The best shape of cluster for the ionic Hubbard model on the Tasaki square lattice at n = 2/3

Spin-½ electrons move on an infinite two-dimensional lattice with sites A, B and C in each cell. Each cell's bonds, with the far end's cell offset in brackets, are of two types:
  α (base): A–A(1,0), A–A(0,1)
  β (teeth): A–B, A–C, B–A(1,0), C–A(0,1)
Coordination numbers are 8 for A, and 2 for B and C.

  H = −Σ_bonds t T_ij + Σ_sites [U d_i + ε n_i],

with T_ij = Σ_σ (c†_iσ c_jσ + h.c.), n_i = n_i↑ + n_i↓ and d_i = n_i↑ n_i↓. Here t = 1 and U = 4; ε = 2 on A; ε = −2 on B and C. There are n = 2/3 electrons per site, or 2 per cell, and e is the ground-state energy per site.

Which of these clusters of four sites gives the highest lower bound on e? Sites are named by position, so B10 is site B of cell (1,0).
  (a) A00 A01 C01 A11
  (b) A00 B00 A01 A11
  (c) A00 B00 A01 B01
  (d) A01 C10 A11 C11
  (e) A00 B00 A01 A10
  (f) A00 B00 C00 A01

Bounds are rounded outwards (lower ones down, upper ones up). Gaps come from the printed numbers.

Averaging a ground state over the lattice's symmetries keeps its energy and gives equivalent terms equal means. The equivalent sites are B ~ C. So if a cluster operator h has the same total coefficient, for each type of term, as one cell of H − μ Σ n_i, then 3e − 2μ = ⟨h⟩, which is at least the lowest level λ of h over all sectors of particle number and Sᶻ. Each bound has its own best μ, and a cluster's means refer to a mixture of the lowest states of h with the right density. A cell has two α bonds and four β bonds, so with the sites numbered as listed, equal weights are:
cluster | bonds | shape | weight of a bond (α, β) | of a site (A, B)
(a) | α 12 24, β 23 | star | 1, 4 | 1/3, 2
(b) | α 13 34, β 12 | path | 1, 4 | 1/3, 2
(c) | α 13, β 12 34 | path | 2, 2 | 1/2, 1
(d) | α 13, β 23 34 | star | 2, 2 | 1/2, 1
(e) | α 13 14, β 12 24 | triangle, one dangling site | 1, 2 | 1/3, 2
(f) | α 14, β 12 13 34 | triangle, one dangling site | 2, 4/3 | 1/2, 1

Upper bounds come from trial states. Uncorrelated sites, filled at random so as to minimize just the on-site terms, have energy −4/3. A Hartree–Fock state (local spins up to 0.42, hardly any net spin) gives e ≤ −1.7447. Separate strips holding 5/6 of the bonds, in matrix-product states of bond dimension 50, give e ≤ −1.6978. A gap is the distance from a lower bound to −1.7447, relative to the energy −4/3 + 1.7447 ≈ 0.4114 gained over the uncorrelated sites.

Each bound is at its best μ. N lists the particle numbers in one optimal mixture, with uncertified probabilities.
cluster | equal weights | optimized weights | gap | N | seconds
(a) | −3.1685 | −2.5711 | 201% | 2 (0.77), 3 (0.19), 4 (0.04) | <0.1
(b) | −3.0735 | −2.6371 | 217% | 2 (0.53), 3 (0.47) | 0.1
(c) | −2.5300 | −2.5300 | 191% | 2 (0.40), 3 (0.60) | <0.1
(d) | −2.5545 | −2.3925 | 157% | 2 (0.48), 3 (0.52) | <0.1
(e) | −2.7287 | −2.5154 | 187% | 2 (0.86), 3 (0.14) | 0.1
(f) | −2.4874 | −2.3915 | 157% | 2 (0.48), 3 (0.52) | <0.1

Cluster (f) is best either way. Reweighting helps (a) most, by 0.5974.

The weights of (b), at μ = −2.33, round to
  h = −1.29 T_13 − 0.71 T_34 − 4 T_12 + 3.67 d_1 + 0.04 d_3 + 0.29 d_4 + 8 d_2 + 3.22 n_1 + 0.93 n_3 + 0.18 n_4 + 0.66 n_2.
With 0, 1, 2, … electrons the lowest levels are about 0.00, −2.45, −3.250, −3.253, −2.93, −1.26, 0.62, 10.05, 21.98. The proved minimum gives e ≥ [−3.2526 − 2.33 × 2]/3 ≥ −2.6376. A separate certificate, not shown, has less rounded coefficients, and its own minimum over all particle numbers gives −2.6371.

For (f), at μ = −1.29, h is the sum over rows of the coefficient times the average of the operators.
operators | equal share | mean at equal shares (uncertified) | optimized coefficient, rounded
T_ij on β bonds, total −4:
  T_12 | 1/3 | 0.76 | −2.02
  T_13 | 1/3 | 1.20 | −1.87
  T_34 | 1/3 | 1.17 | −0.11
d_i on A, total 4:
  d_1 | 1/2 | 0.07 | 4.1
  d_4 | 1/2 | 0.04 | −0.1
d_i on B and C, total 8:
  d_2 | 1/2 | 0.02 | 3.87
  d_3 | 1/2 | 0.08 | 4.13
n_i on A, total 3.29:
  n_1 | 1/2 | 0.61 | 2.82
  n_4 | 1/2 | 0.51 | 0.47
n_i on B and C, total −1.42:
  n_2 | 1/2 | 0.70 | −0.62
  n_3 | 1/2 | 0.75 | −0.8
The terms that leave no choice add −2 T_14.
The levels are about 0.00, −2.61, −4.595, −4.594, −4.22, −2.67, 0.23, 6.98, 15.74. The proved minimum gives e ≥ [−4.5947 − 1.29 × 2]/3 ≥ −2.3916. A separate certificate with less rounded coefficients gives −2.3915. Equal weights let ⟨T_13⟩ exceed ⟨T_12⟩ by 0.44, and the optimum brings both to about 0.94.

The gap 0.6468 of (f) splits among the terms of H by the difference of their uncertified means:
term | coefficient per site | mean in the bound | in the best trial state | part of the gap
T_ij on α bonds | −2/3 | 1.0130 | 0.2442 | 0.513
T_ij on β bonds | −4/3 | 0.9388 | 0.4993 | 0.586
d_i on A | 4/3 | 0.0482 | 0.0176 | −0.041
d_i on B and C | 8/3 | 0.0418 | 0.0151 | −0.071
n_i on A | 2/3 | 0.5200 | 0.2652 | −0.170
n_i on B and C | −4/3 | 0.7400 | 0.8674 | −0.170

Two shapes can share H, each adding its own λ. Pairing (f) with (e) gives −2.3887 and with (a) −2.3908, and pairing it with (b), (c) or (d) gains nothing at this precision.

Result: −2.3887 ≤ e ≤ −1.7447, a gap of 157%. The lower bound comes from pairing (f) with (e), by a separate certificate that is not shown.

With U set to zero, the optimized bounds become (a) −2.8796, (b) −2.9369, (c) −2.8249, (d) −2.6667, (e) −2.8453 and (f) −2.6667, so now (d) and (f) tie for best.